CH⁶⁺ at a bond length of 1, lowest δ state: a two-sided bound from Temple's inequality, and the terms that raise the lower bound

An electron moves around two fixed nuclei on the z axis: A, of charge 6, at z = −0.5, and B, of charge 1, at z = 0.5. Its distances are a from A and b from B. E is the lowest level with angular momentum 2 about the z axis. In atomic units, without the constant Coulomb energy between A and B,
  H = −∇²/2 + V, with V = −6/a − 1/b.
The task is to bound E from both sides, without a basis set. Proved bounds are rounded outwards at each step, starting from unrounded values. The window and the final percentages come from the printed energies, and a number after “at most” is rounded up.

The configurations are |a − b| ≤ 1 ≤ a + b. Let c = (a² + b² − 1)/(2ab), the cosine of the angle between the directions to A and B. The lowest state is unique and has no nodes beyond those that its symmetry forces, so it is χ times a function of a and b, where χ = (x + iy)². As ∇²χ = 0, ∇²(χf) = χΔf, where Δf = ∇²f + 2∇χ·∇f/χ. Then
  |∇a|² = 1, |∇b|² = 1, ∇a·∇b = c, Δa = 6/a, Δb = 6/b.

Let E₁ be the next level among states of this form, or the start of their continuum if there is none. On these states (H − E)(H − E₁) ≥ 0, as no level lies between. For a trial state with mean ⟨H⟩ < E₁ and variance σ² = ⟨H²⟩ − ⟨H⟩², that gives
  ⟨H⟩ − σ²/(E₁ − ⟨H⟩) ≤ E ≤ ⟨H⟩ (Temple's inequality).
E₁ may be replaced by a proved lower bound that is still above ⟨H⟩, but not by a variational estimate, which is too high. So first bound E₁ from below.

Give the nuclei shares κ₁ and κ₂ of the kinetic energy, with κ₁ + κ₂ = 1. The two parts are hydrogen-like, with levels −18/(κ₁n²) and −1/(2κ₂n²) for n ≥ 3. At the best split, these add up to −(6/n₁ + 1/n₂)²/2. By Weyl's inequality, n₁ = n₂ = 3 bounds the lowest level, and n₁ = 4, n₂ = 3 the second. This proves E₁ ≥ −121/72 ≥ −1.69.

That argument ignores how much the two nuclei's lowest orbitals overlap. The Birman–Schwinger principle uses it. Let T = (k² − ∇²)/2. The eigenvalues of T⁻¹(1/a) are 1/(kn) for n ≥ 3, and the largest belongs to the Sturmian χ exp(−ka). So in the inner product ⟨f|T|g⟩,
  kT⁻¹(6/a + 1/b) ≤ 7/4 + (6Π₁ + Π₂)/12,
where Π₁ and Π₂ project on the two nuclei's Sturmians. Their overlap is O = (1 + w + 2w²/5 + w³/15) exp(−w), with w = k, so the second largest eigenvalue of 6Π₁ + Π₂ is Λ = 3.5 − √(6.25 + 6O²). At most one level lies below −k²/2 if 7/4 + Λ/12 ≤ k. Iterate, working from unrounded values and rounding k up:
  k | O | Λ | 7/4 + Λ/12
  1.84 | 0.7321 | 0.4234 | 1.7853
  1.79 | 0.7436 | 0.4068 | 1.7839
The condition holds at k = 1.79, which proves E₁ ≥ −1.61.

The better of these is E₁ ≥ −1.61. Now take ψ = χP exp(−S). For any function g,
  H(χg exp(−S)) = χ(Wg + ∇S·∇g − Δg/2) exp(−S), with W = V + ΔS/2 − |∇S|²/2.
The variance is the mean square of Hψ/ψ − ⟨H⟩, the deviation of the local energy. Each round shows how much of it lies in a few regions, but chooses its term by scanning a fixed list of 20 terms for P and 3 for S. A constant in a denominator is tried at two values, and the better is used. Terms are ranked by the lower bound that they give. The best term, one of the next four, the one with the lowest ⟨H⟩ and a few drawn at random are shortlisted and optimized more thoroughly, and the best of them is kept. A large variational calculation, which is no part of the proof, is done first to set the regions and the constants, to measure gains and to judge when to stop.
The tables below are only computed. Those of the shortlists use unrounded values, and leave out near-ties with the best. For each state that is kept, P is optimized again after S is rounded, and ⟨H⟩ and σ² are enclosed by quadrature with rigorous error bounds.

Start with S = 1.98a + 0.23b and P = 1. The local energy is
  W = −0.06/a − 0.31/b − 1.98665 − 0.4554c,
so its mean and variance follow from those of its terms, which are shown rounded:
  term | mean | covariances with the terms so far
  1/a | 0.721523 | 0.1006
  1/b | 0.606302 | 0.04517, 0.04878
  c | 0.802477 | −0.03827, −0.03123, 0.02541
Then ⟨H⟩ ≈ −2.583343 and σ² ≤ 0.00110. Temple's correction is at most 0.00110/0.973 ≤ 0.00114, which proves −2.58449 ≤ E ≤ −2.58334.

Round 1. Of four regions, which may overlap, those with the most variance are:
  region | probability | share of σ² | mean deviation there
  a < 0.8 | 6% | 20% | 0.001
  a > 2.5 | 8% | 12% | 0.037
  c < 0.6 | 9% | 28% | 0.004
With S = αa + βb, some shortlisted terms for P have these values of ∇S·∇g − Δg/2:
  g = (a − b)⁶: −18(a − b)⁵/a + 18(a − b)⁵/b + 30(a − b)⁴(c − 1) + 6α(1 − c)(a − b)⁵ + 6β(a − b)⁵(c − 1)
  g = b(a − b)²: −3a²/b + 14a + 6b²/a − 19b − 2ac + 4bc + 2αab − 2αb² + βa² − 4βab + 3βb² + αa²c − 4αabc + 3αb²c + 2βabc − 2βb²c
  g = b: −3/b + β + αc
  g = (a − b)²: −6(a − b)/a + 6(a − b)/b + 2(c − 1) + 2α(1 − c)(a − b) + 2β(a − b)(c − 1)
  g = (a + b)²: −6(a + b)/a − 6(a + b)/b − 2(1 + c) + 2α(1 + c)(a + b) + 2β(1 + c)(a + b)
  g = 1/(2 + a + b): 3/(a(2 + a + b)²) + 3/(b(2 + a + b)²) − α(1 + c)/(2 + a + b)² − β(1 + c)/(2 + a + b)² − 2(1 + c)/(2 + a + b)³
With all the parameters optimized again for each shortlisted term:
  term | its coefficient | ⟨H⟩ | σ² | lower bound
  (a − b)⁶ in P | 0.017 | −2.5834095 | 9.10×10⁻⁴ | −2.584344
  b(a − b)² in P | 0.024 | −2.5834621 | 5.89×10⁻⁴ | −2.584067
  b in P | no gain (meaning under about 1% of what is left to gain)
  (a − b)² in P | 0.038 | −2.5834861 | 4.07×10⁻⁴ | −2.583905
  (a − b)⁴ in S | −0.024 | −2.5834434 | 7.48×10⁻⁴ | −2.584212
  (a + b)² in P | −0.0033 | −2.5835720 | 7.69×10⁻⁴ | −2.584362
  1/(2 + a + b) in P | −0.33 | −2.5836119 | 6.92×10⁻⁴ | −2.584322
Keep (a − b)² in P, although 1/(2 + a + b) in P gives a lower ⟨H⟩. Rounded, S = 1.954a + 0.256b and P = 1 + 0.04(a − b)².
Then ⟨H⟩ ≈ −2.5834849 and σ² ≤ 4.13×10⁻⁴. Temple's correction is at most 4.13×10⁻⁴/0.973 ≤ 4.25×10⁻⁴, which proves −2.583910 ≤ E ≤ −2.583484.

Round 2. Of four regions, which may overlap, those with the most variance are:
  region | probability | share of σ² | mean deviation there
  a < 0.8 | 6% | 14% | −0.001
  a > 2.5 | 8% | 32% | 0.039
  c < 0.6 | 9% | 17% | −0.007
With S = αa + βb, some shortlisted terms for P have these values of ∇S·∇g − Δg/2:
  g = a²: −7 + 2αa + 2βac
  g = 1/(3 + a): 3/(a(3 + a)²) − α/(3 + a)² − βc/(3 + a)² − 1/(3 + a)³
With all the parameters optimized again for each shortlisted term:
  term | its coefficient | ⟨H⟩ | σ² | lower bound
  1/(2 + a + b) in P | −0.35 | −2.58374207 | 8.59×10⁻⁶ | −2.5837509
  a² in P | −0.013 | −2.58366476 | 1.37×10⁻⁴ | −2.5838052
  b in P | 0.22 | −2.58367397 | 1.23×10⁻⁴ | −2.5838005
  1/(3 + a) in P | −0.74 | −2.58370132 | 8.30×10⁻⁵ | −2.5837865
Keep 1/(2 + a + b) in P. Rounded, S = 1.977a + 0.28b and P = 1 + 0.034(a − b)² − 0.35/(2 + a + b).
Then ⟨H⟩ ≈ −2.583741429 and σ² ≤ 9.40×10⁻⁶. Temple's correction is at most 9.40×10⁻⁶/0.973 ≤ 9.67×10⁻⁶, which proves −2.58375110 ≤ E ≤ −2.58374142.
In one more round, the computed lower bound comes within the search's tolerance of the large calculation's E, and the search stops without proving it.

The window is 9.7×10⁻⁶ wide, at most 3.8×10⁻⁶ of the binding energy below the continuum for this symmetry at 0. The large variational calculation gives E ≈ −2.58374351 and E₁ ≤ −1.51 (computed). So 78% of the window lies below E, and a better bound on E₁ could cut Temple's correction by at most 10%.